Bounds on the spread of a π₂ hole in succinimide

Succinimide, C₄H₅NO₂, has the SMILES O=C1CCC(=O)N1, whose order numbers its heavy atoms. Its heavy atoms are held planar, with these (x, y, z) in Å and their images under x → −x and y → −y: O1 (0, −2.30, 1.07), C2 (0, −1.18, 0.61), C3 (0, −0.77, −0.86), N7 (0, 0, 1.36), H on C3 (0.88, −1.21, −1.35). The other hydrogens lie on the outer bisectors, with N–H = 1.01 Å. π means odd in x. Ĥ is the Coulomb Hamiltonian of 8 of its 10 valence π electrons (44 electrons in all are frozen) in 8 orbitals: π₂² π₃² π₄² π₅² of Hartree–Fock (RHF) in cc-pVDZ, and the 4 virtual π combinations closest to the STO-3G space. Its rounded integrals define a finite-basis problem, not the continuum one. Energies are in eV, with totals counted from E(RHF) = −358.630 Eh. The Fock levels are π₂ −15.84, π₃ −15.84, π₄ −13.59 (27% on H), π₅ −11.69 (47% on N7), π₆ 5.70 (32% each on C2 and C5), π₇ 7.79 (27% each on C2 and C5), π₈ 14.54 (51% on H) and π₉ 19.19 (45% on H). Percentages are uncertified weights of orbitals on atoms (all H together) and, below, of vectors in excitations i → a of the RHF determinant (only the largest are listed).

ψ is the lowest of 900 ¹A₁ states (in C₂v). An electron is suddenly removed from π₂. Bound the probability F(t) that the ion is left less than t above ψ, from k Lanczos steps on the normalized hole state. Their diagonal and off-diagonal elements a_k and b_k are fixed by its first 2k energy moments (ψ comes from an untimed, verified diagonalization). Bounds are rounded outwards. Widths are taken from the printed bounds; other table entries, intermediate steps and diagnostics use unrounded values.

The π₂ spin orbital has occupation 0.9929, and its hole spreads over 1176 ²B₁ states with mean a₁ = 15.918, against Koopmans' 15.84. The variance, b₁² = 3.374², is 32% π₅² → π₇, 22% π₄ π₅ → π₆ and 13% π₃ π₅ → π₆. By Cantelli, F(12) ≤ 3.374²/(3.374² + 3.918²) ≈ 0.426 and F(24) ≥ 8.082²/(3.374² + 8.082²) ≈ 0.851.

With a₂ = 27.266 and b₂ = 7.785, the orthonormal polynomials at t = 18 are p₁ = 2.082/3.374 = 0.6171 and p₂ = (−9.266×0.6171 − 3.374)/7.785 = −1.1679. So a line at 18 can hold at most 1/(1 + 0.6171² + 1.1679²) ≈ 0.365. It does so when the Lanczos matrix is extended to 3×3 with the diagonal element 18 − 7.785×0.6171/(−1.1679) ≈ 22.1, which gives the rounded weights 0.6109 at 14, 0.3644 at 18 and 0.0247 at 33.3. By the Chebyshev–Markov–Stieltjes inequalities, its weight below t, without and with that line, encloses the true one: F(18) is in [0.610, 0.976]. No gap is needed.

The chain goes on with (a, b) = (36.6, 12.2), (47.8, 18.6), …, and 32 steps take 16 ms. The table bounds F(t), and its last row the most that any cell of a fine partition of the energy axis can hold:
t | k = 1 | k = 2 | k = 4 | k = 8 | k = 16 | k = 32
12 | [0, 0.426] | [0, 0.174] | [0, 0.029] | [0, 0.004] | [0, 0.001] | [0, 0.001]
14 | [0, 0.756] | [0, 0.622] | [0, 0.381] | [0, 0.131] | [0, 0.005] | [0, 0.001]
15 | [0, 0.932] | [0, 0.932] | [0.064, 0.894] | [0.395, 0.856] | [0.821, 0.841] | [0.839, 0.840]
16 | [0, 1] | [0.145, 0.966] | [0.555, 0.907] | [0.752, 0.864] | [0.838, 0.841] | [0.839, 0.840]
17 | [0.093, 1] | [0.426, 0.972] | [0.719, 0.917] | [0.798, 0.875] | [0.839, 0.842] | [0.839, 0.840]
18 | [0.275, 1] | [0.610, 0.976] | [0.779, 0.928] | [0.815, 0.892] | [0.839, 0.844] | [0.839, 0.840]
20 | [0.594, 1] | [0.778, 0.983] | [0.827, 0.958] | [0.832, 0.948] | [0.839, 0.898] | [0.839, 0.843]
24 | [0.851, 1] | [0.882, 0.996] | [0.891, 0.994] | [0.924, 0.985] | [0.951, 0.974] | [0.963, 0.967]
any one line | ≤ 1 | ≤ 0.96 | ≤ 0.89 | ≤ 0.85 | ≤ 0.84 | ≤ 0.84

Diagonalization (uncertified) finds the main lines 0.84 at 14.64 (79% π₂ hole), 0.077 at 20.19 (23% π₄ π₅ → π₆), 0.038 at 21.31 (48% π₄ π₅ → π₆) and 0.0091 at 22.70 (19% π₂ π₄ → π₆). By k = 32, at least 16% of the π₂ hole is provably outside its strongest line.

For each hole, the same bounds on F at a window's two ends bound the weight in it:
hole | occupation | a₁ | b₁ | k | heaviest Ritz line | window | weight in it
π₂ | 0.993 | 15.92 | 3.37 | 32 | 0.839 at 14.64 | 13 to 17 | [0.839, 0.840]
π₃ | 0.990 | 16.08 | 2.84 | 32 | 0.872 at 15.27 | 13 to 17 | [0.871, 0.872]
π₄ | 0.987 | 13.92 | 3.41 | 32 | 0.859 at 12.83 | 11 to 15 | [0.858, 0.859]
π₅ | 0.985 | 12.00 | 4.50 | 32 | 0.924 at 10.75 | 9 to 13 | [0.923, 0.924]